Blume–Capel model on the maple-leaf lattice, with J₁, J₁′, J₁″, J₂, h and D

The infinite maple-leaf lattice consists of the integer points (x, y) with x + 3y not divisible by 7, with metric R² = x² + xy + y². Each site has a spin S = 0 or ±1, and H = Σ J SᵢSⱼ + Σ D Sᵢ² − Σ h Sᵢ, counting each pair once, with couplings labelled by symmetry class.

class | R² | example | pairs per site
1 | 1 | (1,0) to (2,0) | 1
1′ | 1 | (1,0) to (0,1) | 1
1″ | 1 | (0,1) to (1,1) | 1/2
2 | 3 | (−1,0) to (0,1) | 1

Bound the ground-state energy per site, E₀, for (J₁, J₁′, J₁″, J₂, h, D) = (6, 6, 6, −3, 7, 7), (6, 6, −2, −6, 11, 3), (3, −3, 1, −1, 1, 1) and (4, 3, 1, 1, 15, 1).

With spatial averages M = ⟨S⟩, Q = ⟨S²⟩ and C = ⟨SᵢSⱼ⟩, the energy per site is E = J₁C₁ + J₁′C₁′ + (1/2)J₁″C₁″ + J₂C₂ − hM + DQ. An inequality that holds in every state of a small cluster can be averaged over all the cluster's symmetry images. That makes it a linear constraint on these moments in any configuration, periodic or not. Below, a, b, c, … are the values on a cluster's sites, in order, and brackets give the classes of their pairs. Each step adds a constraint that the last optimum violates, and minimizes E again. The steps were picked from a wider search, with the final certificate known.

For (6, 6, 6, −3, 7, 7), E = −7M + 7Q + 6C₁ + 6C₁′ + 3C₁″ − 3C₂. Term by term, E ≥ −25 at the moments (M, Q, C₁, C₁′, C₁″, C₂) = (1, 0, −1, −1, −1, 1).
On the site a (1,0), the integer N = a has ⟨N⟩ = M and ⟨N²⟩ = Q, so N(N−1) ≥ 0 gives L₁ = −M + Q ≥ 0. It was −1 at the last optimum; now linear programming gives E ≥ −18 at (1, 1, −1, −1, −1, 1).
On (1,0), (0,1) [in class 1′], (a+b)(a+b−1) ≥ 0 gives L₂ = −M + Q + C₁′ ≥ 0. It was −1; now E ≥ −12 at (1, 1, −1, 0, −1, 1).
On (1,0), (2,0) [in class 1], (a+b)(a+b−1) ≥ 0 gives L₃ = −M + Q + C₁ ≥ 0. It was −1; now E ≥ −11 at (0, 1, −1, −1, −1, 1).
On the equilateral triangle a (1,0), b (0,1), c (1,1) [ac in class 1; ab in 1′; bc in 1″], (2a+2b+c)(2a+2b+c−1) ≥ 0 gives L₄ = −5M + 9Q + 4C₁ + 8C₁′ + 4C₁″ ≥ 0. It was −7; now E ≥ −6 at (1, 1, 0, 0, −1, 1).
On the sites of L₂, −a − b + ab ≥ −1 in all 3² states, so L₅ = 1 − 2M + C₁′ ≥ 0. It was −1; now E ≥ −88/15 at (7/15, 1, −8/15, −1/15, −1, 1).
On (1,0), (2,0), (1,1) [all pairs in class 1], (a+b+c)(a+b+c−1) ≥ 0 gives L₆ = −M + Q + 2C₁ ≥ 0. It was −8/15; now E ≥ −64/13 at (5/13, 1, −4/13, −3/13, −1, 1).
On the sites of L₄, (a+b+c)(a+b+c−1) ≥ 0 gives L₇ = −3M + 3Q + 2C₁ + 2C₁′ + 2C₁″ ≥ 0. It was −16/13; now E ≥ −40/9 at (1/9, 1, −4/9, −7/9, −1/9, 1).
On the sites of L₄, ab + ac + bc ≥ −1 in all 3³ states, so L₈ = 1 + C₁ + C₁′ + C₁″ ≥ 0. It was −1/3; now E ≥ −13/3 at (1/6, 5/6, −1/3, −2/3, 0, 1).
On (−1,0), (0,1) [in class 2], (a−b)(a−b−1) ≥ 0 gives L₉ = Q − C₂ ≥ 0. It was −1/6; now E ≥ −23/6 at (1/6, 5/6, −1/3, −2/3, 0, 5/6).
The certificate is E + 23/6 = (3/2)L₂ + (3/2)L₅ + (3/2)L₆ + (1/3)L₇ + (7/3)L₈ + 3L₉, in which no term is negative. From above, a search of periodic cells suggests S = 0 where x − 4y ≡ 1, 4, 16 mod 21; S = −1 for 3, 6, 9, 12, 15, 18; otherwise S = +1 (18-site cell). Per cell SᵢSⱼ sums to −6 over 18, −12 over 18, 0 over 9 and 15 over 18 pairs, which matches the optimum, so E₀ = −23/6.
Relative to the ordering energy (a uniformly random configuration’s energy minus this one’s), 14/3 + 23/6 = 17/2, the gap went 249%, 167%, 96%, 84%, 25%, 24%, 13%, 7.2%, 5.9%, 0, and dropping one constraint reopens it to 5.9% (L₅), 14% (L₆), 1.5% (L₇), 7.2% (L₈) or 5.9% (L₉). Dropping just L₂ costs nothing. For general couplings the multipliers are (2J₁′ − J₁″ + J₂ − h + D)/2 on L₂, (h − J₂ − D)/2 on L₅, (2J₁ − J₁″)/4 on L₆, (3J₁″ + 2J₂ + 2h + 2D − 2J₁ − 4J₁′)/12 on L₇, (J₁ + 2J₁′ − J₂ − h − D)/3 on L₈ and −J₂ on L₉. Varying h alone, the proof holds for 5 ≤ h ≤ 10. Above 10 the structure is beaten by S = −1 where x − y ≡ 0 mod 3; otherwise S = +1 (18-site cell), with moments (1/3, 1, −1/3, −1/3, −1/3, 1).

For (6, 6, −2, −6, 11, 3), E = −11M + 3Q + 6C₁ + 6C₁′ − C₁″ − 6C₂. With L₁ to L₉, E ≥ −13 at (0, 1, −1/2, −1, 1, 1).
On the sites of L₄, (2a+3b−c)(2a+3b−c−1) ≥ 0 gives L₁₀ = −2M + 7Q − 2C₁ + 6C₁′ − 3C₁″ ≥ 0. It was −1; now E ≥ −38/3 at (0, 1, −1/2, −1, 2/3, 1).
On the sites of L₆, ab + ac + bc ≥ −1 in all 3³ states, so L₁₁ = 1 + 3C₁ ≥ 0. It was −1/2; now E ≥ −178/15 at (2/15, 1, −1/3, −11/15, 1, 1).
On the sites of L₄, ab − ac − bc ≥ −1 in all 3³ states, so L₁₂ = 1 − C₁ + C₁′ − C₁″ ≥ 0. It was −2/5; now E ≥ −35/3 at (1/3, 1, −1/3, −1/3, 1, 1).
The certificate is E + 35/3 = 5L₅ + L₆ + 2L₉ + (5/3)L₁₁ + L₁₂ + 4(1 − C₂). Take S = −1 where x − 4y ≡ 1, 3, 4, 6, 12, 16 mod 21; otherwise S = +1 (18-site cell). Per cell SᵢSⱼ sums to −6 over 18, −6 over 18, 9 over 9 and 18 over 18 pairs, which matches the optimum, so E₀ = −35/3.
Relative to the ordering energy, 2 + 35/3 = 41/3, the gap went 9.8%, 7.3%, 1.5%, 0, and dropping one constraint reopens it to 24% (L₅), 2.4% (L₉), 6.1% (L₁₁) or 1.5% (L₁₂). Dropping just L₆ costs nothing. The simpler choice of S = −1 where 2x − y ≡ 1, 2, 5, 6, 10, 11 mod 14; otherwise S = +1 (12-site cell) has moments (0, 1, −1/3, −1, 1/3, 1), so the certificate's nonzero term is L₆ = 1/3, and it lies 1/3 above the lower bound.

For (3, −3, 1, −1, 1, 1), E = −M + Q + 3C₁ − 3C₁′ + (1/2)C₁″ − C₂. With L₁ to L₁₂, E ≥ −29/6 at (1/3, 1, −1/3, 1, −1, 1).
On the sites of L₄, (3b+c−2a)(3b+c−2a−1) ≥ 0 gives L₁₃ = −M + 7Q − 2C₁ − 6C₁′ + 3C₁″ ≥ 0. It was −5/3; now E ≥ −41/9 at (1/3, 1, −1/3, 1, −4/9, 1).
On (0,1), (1,1) [in class 1″], −a − b + ab ≥ −1 in all 3² states, so L₁₄ = 1 − 2M + C₁″ ≥ 0. It was −1/9; now E ≥ −9/2 at (1/3, 1, −1/3, 1, −1/3, 1).
The certificate is E + 9/2 = L₉ + L₁₁ + (1/2)L₁₄ + 3(1 − C₁′). Take S = −1 where x − 4y ≡ 1, 4, 5, 16, 17, 20 mod 21; otherwise S = +1 (18-site cell). Per cell SᵢSⱼ sums to −6 over 18, 18 over 18, −3 over 9 and 18 over 18 pairs, which matches the optimum, so E₀ = −9/2.
Relative to the ordering energy, 2/3 + 9/2 = 31/6, the gap went 6.5%, 1.1%, 0, and dropping one constraint reopens it to 0.54% (L₉), 19% (L₁₁) or 1.1% (L₁₄). For general couplings the multipliers are h − J₁″ on L₆, J₁″ − h + D on L₉, (J₁ + 2J₁″ − 2h)/3 on L₁₁, J₁″/2 on L₁₄, −J₁′ on (1 − C₁′) and h − J₁″ − J₂ − D on (1 − C₂). Varying h alone, the proof holds for 1 ≤ h ≤ 2.

For (4, 3, 1, 1, 15, 1), E = −15M + Q + 4C₁ + 3C₁′ + (1/2)C₁″ + C₂. With L₁ to L₁₄, E ≥ −23/2 at (1, 1, 0, 1, 1, −1).
On the sites of L₃, −a − b + ab ≥ −1 in all 3² states, so L₁₅ = 1 − 2M + C₁ ≥ 0. It was −1; now E ≥ −8 at (1/2, 1/2, 0, 0, 0, −1).
On the sites of L₉, −a − b + ab ≥ −1 in all 3² states, so L₁₆ = 1 − 2M + C₂ ≥ 0. It was −1; now E ≥ −7 at (1/2, 1/2, 0, 0, 0, 0).
On a (1,0), b (2,0), c (0,1), d (1,1), e (2,1), f (0,2), add these lines, whose means follow the arrows:
  −3(b + c + e) − 4f − 6a − 7d → −26M
  2(a² + d² + f²) → 6Q
  4ad + 2(ab + bd + cf) → 10C₁
  2(ac + de + df) → 6C₁′
  be + cd → 2C₁″
  2ef → 2C₂
Over 3⁶ states the least sum is −8, so L₁₇ = 4 − 13M + 3Q + 5C₁ + 3C₁′ + C₁″ + C₂ ≥ 0. It was −1; now E ≥ −67/10 at (3/5, 3/5, 1/5, 1/5, 1/5, 1/5).
On the sites of L₁₇, add:
  −5(a + b + c + e + f) − 8d → −33M
  2d² + a² + b² + c² + e² + f² → 7Q
  2(ab + ad + bd + cf) → 8C₁
  2(ac + de + df) → 6C₁′
  2(be + cd) → 4C₁″
  2ef → 2C₂
Over 3⁶ states the least sum is −10, so L₁₈ = 10 − 33M + 7Q + 8C₁ + 6C₁′ + 4C₁″ + 2C₂ ≥ 0. It was −8/5; now E ≥ −93/14 at (3/7, 1, −1/7, −1/7, −1/7, −1/7).
The certificate is E + 93/14 = (27/14)L₅ + (33/14)L₁₅ + (9/14)L₁₆ + (3/14)L₁₇ + (1/14)L₁₈ + (1/7)(1 − Q). Take S = −1 at (2,−2), (4,−2), (−2,−1), (0,−1), (2,0), (−2,1), (0,1), (3,1), (−1,3), (2,3), (4,3), (0,4); otherwise S = +1, with periods (7,0), (0,7) (42-site cell). Per cell SᵢSⱼ sums to −6 over 42, −6 over 42, −3 over 21 and −6 over 42 pairs, which matches the optimum, so E₀ = −93/14.
Relative to the ordering energy, 2/3 + 93/14 = 307/42, the gap went 66%, 19%, 4.9%, 0.78%, 0, and dropping one constraint reopens it to 12% (L₅), 17% (L₁₅), 12% (L₁₆), 1.5% (L₁₇) or 0.78% (L₁₈). As C₂ = −1/7 − (4/7)L₅ − (8/7)L₁₅ + (17/21)L₁₆ + (8/21)L₁₇ − (2/21)L₁₈ + (10/21)(1 − Q), any configuration within ε of E₀ has −1/7 − (4/3)ε ≤ C₂ ≤ −1/7 + (10/3)ε.

The searches whose results were kept took 0.4 s.